Thermal magnetization of the spin-½ XY ferromagnet in a field on the edge-decorated honeycomb lattice at T = 8

The infinite edge-decorated honeycomb lattice has sites A to E in each cell (x,y). The bonds are A–B, A–C, A–E(0,−1), B–D(−1,0), C–D, D–E and their translates, where a bare letter means cell 0. Each site has Pauli matrices X, Y, Z, and H is the sum of −XᵢXⱼ − YᵢYⱼ over bonds and −Zᵢ over sites. Bound ⟨Z₁⟩, where spin 1 is on A, in any equilibrium state at temperature T = 8 that has all of H's symmetries.

Bounds are rounded outwards (lower ones down, upper ones up), unless marked "about". Gaps come from the printed numbers.

In equilibrium no local operator a can lower the free energy, which gives the energy–entropy balance ⟨a†[H,a]⟩/T ≥ ⟨a†a⟩ ln(⟨a†a⟩/⟨aa†⟩). The right side is convex, and so at least its tangent (1 + t)⟨a†a⟩ − c⟨aa†⟩ whenever c ≥ eᵗ.

Number the nearby sites 2 = B, 3 = C, 4 = E(0,−1), 5 = D(−1,0). Then [H, X₁] = 2iZ₁Y₂ + 2iZ₁Y₃ + 2iZ₁Y₄ − 2iY₁ and [H, Z₁] = 2iY₁X₂ − 2iX₁Y₂ + 2iY₁X₃ − 2iX₁Y₃ + 2iY₁X₄ − 2iX₁Y₄, and so on. Symmetry, with complex conjugation, reduces the averages needed below to m₁ = ⟨Z₁⟩, m₂ = ⟨X₁X₂⟩, m₃ = ⟨Z₁Z₂⟩, m₄ = ⟨X₁X₅⟩ and m₅ = ⟨X₂X₃⟩. Each inequality is scaled to whole numbers.

For a lower bound:
a = X₁X₂ + Y₁Y₂ + Z₁Z₂ has ⟨a†a⟩ = 3 − 4m₂ − 2m₃, ⟨aa†⟩ = 3 − 4m₂ − 2m₃ and ⟨a†[H,a]⟩ = 24m₂ − 8m₄ − 16m₅, and with t = 0, c = 1 gives 3m₂ − m₄ − 2m₅ ≥ 0.
a = X₂ + X₁Z₂ + iY₁ + iZ₁Y₂ has ⟨a†a⟩ = 4 − 4m₃, ⟨aa†⟩ = 4 + 4m₃ and ⟨a†[H,a]⟩ = 24m₂, and with t = 1/8, c = 17/15 gives 1 + 90m₂ + 271m₃ ≥ 0.
a = X₁ + iY₁ has ⟨a†a⟩ = 2 − 2m₁, ⟨aa†⟩ = 2 + 2m₁ and ⟨a†[H,a]⟩ = −4 + 4m₁ + 12m₂, and with t = −1/8, c = 23/26 gives −25 + 209m₁ + 78m₂ ≥ 0.
a = Z₂ + iX₁Y₂ − iY₁X₂ − Z₁ has ⟨a†a⟩ = 4 + 8m₂ − 4m₃, ⟨aa†⟩ = 4 − 8m₂ − 4m₃ and ⟨a†[H,a]⟩ = 16 + 56m₂ − 16m₃ + 8m₄ + 16m₅, and with t = 1/2, c = 5/3 gives 8 − 55m₂ − 8m₃ + 3m₄ + 6m₅ ≥ 0.
Added with weights 92, 1, 17, 31, these make −176 + 3553m₁ − 13m₂ + 23m₃ + m₄ + 2m₅ ≥ 0. As no m exceeds 1 in size, m₁ ≥ 137/3553, about 0.039.

For an upper bound:
a = X₁ − iY₁ has ⟨a†a⟩ = 2 + 2m₁, ⟨aa†⟩ = 2 − 2m₁ and ⟨a†[H,a]⟩ = 4 + 4m₁ + 12m₂, and with t = 1/2, c = 5/3 gives 5 − 35m₁ + 9m₂ ≥ 0.
a = Z₂ + iX₁Y₂ − iY₁X₂ − Z₁ has ⟨a†a⟩ = 4 + 8m₂ − 4m₃, ⟨aa†⟩ = 4 − 8m₂ − 4m₃ and ⟨a†[H,a]⟩ = 16 + 56m₂ − 16m₃ + 8m₄ + 16m₅, and with t = 1, c = 11/4 gives 5 − 31m₂ − 5m₃ + m₄ + 2m₅ ≥ 0.
Added with weights 7, 2, these make 45 − 245m₁ + m₂ − 10m₃ + 2m₄ + 4m₅ ≥ 0. As no m exceeds 1 in size, m₁ ≤ 62/245, about 0.253.

Imposing this for every a on k connected sites, at 12 equally spaced t up to ±0.6875, with stationarity and positive density matrices on k + 1 sites, is a semidefinite program. Gaps are relative to the last interval's midpoint, 0.119.
k | shapes of k sites | unknown averages | m₁ ≥ | m₁ ≤ | gap | time
1 | 2 | 4 | −0.185 | 0.345 | 445% | 0.08 s
2 | 1 | 14 | 0.062 | 0.172 | 92% | 0.1 s
3 | 2 | 42 | 0.083 | 0.155 | 61% | 1 s

At k = 3, the range is [−1.000, 1.000] without the balance inequalities, [0.082, 0.237] with only the negative t, [0.074, 0.155] with only the positive t, and [0.081, 0.156] with four t up to ±0.5625. Leaving out stationarity gives [0.077, 0.161]. At other temperatures, with the t spaced to suit, it is [0.028, 0.034] at T = 32, [0.051, 0.072] at T = 16, [0.093, 0.318] at T = 4 and [0.015, 0.531] at T = 2.